Ground state of a quantum graph with one independent loop and two Dirichlet ends

The wires are AB, AC, AD, AH, DE, DF, EH, FG, FI, EO, HO of length 1. On each, the Hamiltonian is −d²/dx². At an end marked O, ψ = 0. At the vertices A to I, ψ is continuous and its outgoing slopes add up to zero. Bound the lowest level λ₁.

Bounds are rounded outwards (lower ones down, upper ones up), and the tabulated energies are rounded up. Gaps come from the printed bounds.

The total length is 11, and cutting AB, AC, DF, FG or FI would isolate a part from O, so rearrangement onto an interval with one free end gives λ₁ ≥ π²/484 ≥ 0.0203.

The torsion function w solves −w″ = 1. Its vertex values, named after the vertices, obey Σ(own − neighbour's)/ℓ = Σℓ/2, summed over a vertex's wires, of lengths ℓ:

4A − B − C − D − H = 2
−2A + 2B = 1
−2A + 2C = 1
−2A + 6D − 2E − 2F = 3
−2D + 6E − 2H = 3
−2D + 6F − 2G − 2I = 3
−2F + 2G = 1
−2A − 2E + 6H = 3
−2F + 2I = 1

So (A, B, C, D, E, F, G, H, I) = (183, 194, 194, 191, 111, 246, 257, 109, 257)/22.

wire | ℓ | w, with x from the first end | maximum | ∫w | ∫w²
AB | 1 | 183/22 + x − x²/2 | 97/11 at B | 8.65 | 74.9
AC | 1 | 183/22 + x − x²/2 | 97/11 at C | 8.65 | 74.9
AD | 1 | 183/22 + 19x/22 − x²/2 | 8.691 at x = 19/22 | 103/12 | 73.7
AH | 1 | 183/22 − 63x/22 − x²/2 | 183/22 at A | 6.72 | 46.1
DE | 1 | 191/22 − 69x/22 − x²/2 | 191/22 at D | 6.95 | 49.4
DF | 1 | 191/22 + 3x − x²/2 | 123/11 at F | 10.02 | 100.8
EH | 1 | 111/22 + 9x/22 − x²/2 | 5.129 at x = 9/22 | 61/12 | 25.8
FG | 1 | 123/11 + x − x²/2 | 257/22 at G | 380/33 | 132.6
FI | 1 | 123/11 + x − x²/2 | 257/22 at I | 380/33 | 132.6
EO | 1 | 111/22 − 50x/11 − x²/2 | 111/22 at E | 86/33 | 8.9
HO | 1 | 109/22 − 49x/11 − x²/2 | 109/22 at H | 2.56 | 8.6

For a positive function, the least value of −w″/w is a lower bound (Barta), so λ₁ ≥ 1/max w ≥ 0.08560. As a trial state, w gives λ₁ ≤ ∫w/∫w² ≈ 82.85/728.3, at most 0.1138.

A bound on λ₂ comes from the trace of the Green function. Between vertices it is the inverse R of the conductance matrix, and 11R has the lower triangle

A: 13
B: 13 24
C: 13 13 24
D: 9 9 9 13
E: 5 5 5 6 7
F: 9 9 9 13 6 24
G: 9 9 9 13 6 24 35
H: 6 6 6 5 4 5 5 7
I: 9 9 9 13 6 24 24 5 35

Setting ψ = 0 at all vertices lowers no level, and reduces Σ1/λₙ by T = Σℓ(Rᵤᵤ + Rᵤᵥ + Rᵥᵥ)/3 = (50 + 50 + 35 + 26 + 26 + 50 + 18 + 83 + 83 + 7 + 7)/33 = 145/11. It leaves the lowest levels π² and π². So 1/λ₁ ≤ T + 1/π², or λ₁ ≥ 0.07528, and 1/λ₂ ≤ T + 2/π² − 1/0.1138, or λ₂ ≥ 0.217.

With more digits, the energy of w is 82.848/728.32 ≈ 0.11375, and its variance is 11/728.32 − 0.11375² ≈ 0.002164. Temple's bound is 0.11375 − 0.002164/(0.217 − 0.11375), so λ₁ ≥ 0.0927, above Barta's 0.08560. Each further step solves −v″ = w and replaces w by v. The table gives its energy and variance, and Temple's bound both with λ₂ ≥ 0.217 and with λ₂ ≥ 0.424, which an exact count of levels proves.

step | upper | variance | lower, with 0.217 | with 0.424 | smaller gap/upper | time so far
1 | 0.11376 | 0.002164 | 0.0927 | 0.1067 | 6.2% | <1 ms
2 | 0.111732 | 3.61×10⁻⁵ | 0.11138 | 0.11161 | 0.11% | 2 ms
3 | 0.11163541 | 2.17×10⁻⁶ | 0.1116148 | 0.1116284 | 0.0063% | 4 ms
4 | 0.111629031 | 1.48×10⁻⁷ | 0.11162762 | 0.11162855 | 0.00043% | 6 ms